A spin glass with local fields on the square-kagome lattice, repeating every 24 sites

The infinite square-kagome lattice has sites (−1,−1), (1,−1), (−1,1), (1,1) of type A and (3,0), (0,3) of type B, repeated with periods (6,0) and (0,6), with metric R² = x² + y². Spins σ = ±1 have H = −Σ J σσ′ − Σ η σ, with bonds on the pairs at R² = 4 and those at 5. The couplings have periods (12,0) and (0,12). A cell's sites are a (−1,−1), b (1,−1), c (5,−1), d (7,−1), e (3,0), f (9,0), g (−1,1), h (1,1), i (5,1), j (7,1), k (0,3), l (6,3), m (−1,5), n (1,5), o (5,5), p (7,5), q (3,6), r (9,6), s (−1,7), t (1,7), u (5,7), v (7,7), w (0,9), x (6,9). Two letters name a bond, which may cross into the next cell. Unless listed, J = 1 and η = 0.

Sample 1: J = −1 on af, ag, dx, jl; η = 1 on s; η = 2 on c.
Sample 2: J = −1 on ce, qu; η = −1 on d, p, t; η = −2 on l; η = 2 on b, k.
Sample 3: J = −1 on bw, dj, lo, pr; η = −1 on b, m; η = 1 on k; η = −2 on j; η = 2 on c, e, p, t.
Sample 4: J = −1 on ms, sw; η = −1 on n, u; η = 1 on d, g, l; η = −2 on j, o, t; η = 2 on a, e.

Bound each sample's ground-state energy per cell, E₀, over all configurations of the infinite lattice.

Per cell, E = −S + 2W, where S is the sum of the strengths |J| and |η|, and W is that sum over the broken (positive) terms. A loop with a negative product of J, or a path [a…b] with a negative product of J and its two end fields, must break one of these terms. If such loops and paths are weighted so that those through each term add to at most its strength, their total weight is at most W. Those tried here repeat no letter, paths have at most 6 terms, and loops must close in the infinite lattice.

Sample 1 has S = 51. Its shortest candidates have 3 terms (cdx, ijl), and the best weights give W ≥ 2. Breaking cd, ij in every cell would pay for these, but gives abhg no break. Allowing up to 4, 5, 6 terms (3, 9, 19 candidates) gives 3, 10/3, 4.
The certificate puts weight 1 on cdx, ijl, abehkg, afghbw. So E₀ ≥ −51 + 2·4 = −43.
Setting σ = +1 on the whole cell breaks af, ag, dx, jl, so W = 4 and E₀ = −43. The shortest loops and paths proved 50% of W.

Sample 2 has S = 57. Its shortest candidates have 3 terms (cei, oqu), and the best weights give W ≥ 2. Breaking ce, oq in every cell would pay for these, but gives [bwt] no break. Allowing up to 4, 5, 6 terms (4, 15, 56 candidates) gives 3, 5, 6.
The certificate puts weight 1 on cei, oqu, [bwt], [bafd], [kmrp], [kgfjl]. So E₀ ≥ −57 + 2·6 = −45.
Setting σ = −1 on the whole cell breaks ce, qu, b, k (a single letter is a field), so W = 6 and E₀ = −45. The shortest loops and paths proved 33% of W.

Sample 3 has S = 61. Its shortest candidates have 3 terms ([be], [km], abw, dfj, lop, prv), and the best weights give W ≥ 6. Breaking ab, be, df, km, lo, pr in every cell would pay for these, but gives cdji no break. Allowing up to 4, 5 terms (16, 45 candidates) gives 7, 8.
The certificate puts weight 1 on abw, dfj, lop, prv, [be], [km], [eij], [cilj]. So E₀ ≥ −61 + 2·8 = −45.
Setting σ = +1 on the whole cell breaks bw, dj, lo, pr, b, j, m, so W = 8 and E₀ = −45. The shortest loops and paths proved 75% of W.

Sample 4 has S = 63. Its shortest candidates have 3 terms ([dj], [jl], [lo], mrs, stw), and the best weights give W ≥ 4. Breaking dj, mr, st, l in every cell would pay for these, but gives [afj] no break. Allowing up to 4, 5, 6 terms (16, 47, 132 candidates) gives 7, 35/4, 9.
The certificate puts weight 1 on mrs, stw, [dj], [lo], [afj], [ecxu], [agkmn], [eilpo], [ghknt]. So E₀ ≥ −63 + 2·9 = −45.
Setting σ = +1 only on s breaks rs, st, a, d, e, g, l, so W = 9 and E₀ = −45. The shortest loops and paths proved 44% of W. A ground state can break terms with spare strength only at zero density, and here these are ab, aw, be, bh, bw, cd, ci, df, dx, eh, fg, ij, jl, nq, oq, ou, pr, pv, qt, qu, rv, uv, vx, t.

All this took 0.2 s, with the cell's loops and paths already listed.